Slowest relaxation of a stirred mixture of 4 species

N particles react by
2A ⇌ A + B, k = 6 forward, 2 back
2A ⇌ C + D, k = 6 forward, 2 back
A + B ⇌ C + D, k = 1 forward, 1 back
A + C ⇌ A + D, k = 1 forward, 3 back
2B ⇌ B + D, k = 2 forward, 6 back
2C ⇌ C + D, k = 2 forward, 6 back
C + D ⇌ 2D, k = 1 forward, 3 back
at rates k·nn′/N, or k·n(n − 1)/N for like reactants. Bound the master equation's least nonzero decay rate Δ, over all compositions, as N → ∞.

All bounds are rounded outwards (lower ones down, upper ones up). The percentage width comes from the printed bounds.

Write dp/dt = −Hp/N. Detailed balance holds at A:B:C:D = 1:3:3:1, so H is similar to a sum of positive terms hᵢⱼ, one for each pair of particles. Two particles: H = [[24,−2,0,−2,0], [−12,3,0,−1,0], [0,0,4,−6,0], [−12,−1,−4,10,−6], [0,0,0,−1,6]] on AA,AB,CC,CD,DD; H = [[1,−3], [−1,3]] on AC,AD; H = [[4,−6], [−4,6]] on BB,BD; and H = 0 on any other pair. So a pair term has norm at most 26.482.

Upper bounds. The fractions obey a′ = −18a² + ab + 5cd, b′ = 6a² − 3ab − 2b² + 6bd + cd, c′ = 6a² + ab − ac + 3ad − 2c² + 2cd + 3d², d′ = 6a² + ab + ac − 3ad + 2b² − 6bd + 2c² − 8cd − 3d². Near an equilibrium, linear observables are eigenfunctions up to an error of order 1/√N, so each nonzero eigenvalue x of the linearized dynamics is at least Δ. Its matrix is minus the Jacobian. For example, by composition A:B:C:D,
1:3:3:1 has [[33,−1,−5,−15], [−3,9,−1,−21], [−15,−1,11,−15], [−15,−7,−5,51]]/8, x(8x³ − 104x² + 367x − 312) = 0, so Δ ≤ 1.251.

Lower bounds. H² sums products of pair terms that coincide (≥ 0), share one particle (T) or are disjoint (R ≥ 0). If T + tR ≥ κH for n particles and some fixed t, averaging over the n-subsets of N particles gives T + tR(n − 3)/(N − 3) ≥ κH(N − 2)/(n − 2). For large N the left side is at most H², so Δ ≥ κ/(n − 2).

Lower bounds on Δ as n grows. Knabe's version uses only the n-particle gap ε and the pair term's norm, and the other columns are κ/(n − 2):
n | largest matrix | gap ε of H ≥ | Knabe (ε − 26.482)/(n − 2) | t = 0 | t = 1 | t = 100 | seconds
3 | 20 | 0.3349 | none | fails (≈ −10) | fails (≈ −10) | fails (≈ −10) | 0.02
4 | 35 | 1.142 | none | fails (≈ −4.9) | fails (≈ −4.3) | fails (≈ −3.6) | 0.03
5 | 56 | 2.123 | none | fails (≈ −3.1) | fails (≈ −2.6) | 0.684 | 0.04
7 | 120 | 4.433 | none | fails (≈ −1.7) | fails (≈ −1.3) | 1.13 | 0.07
10 | 286 | 8.674 | none | fails (≈ −1.0) | fails (≈ −0.39) | 1.202 | 0.3

So 1.202 ≤ Δ ≤ 1.251, a width of 3.9% of the upper bound. A worst state (uncertified) at n = 10, t = 100 has mean composition 12:39:38:11%, against 12.5:37.5:37.5:12.5% for the best equilibrium above.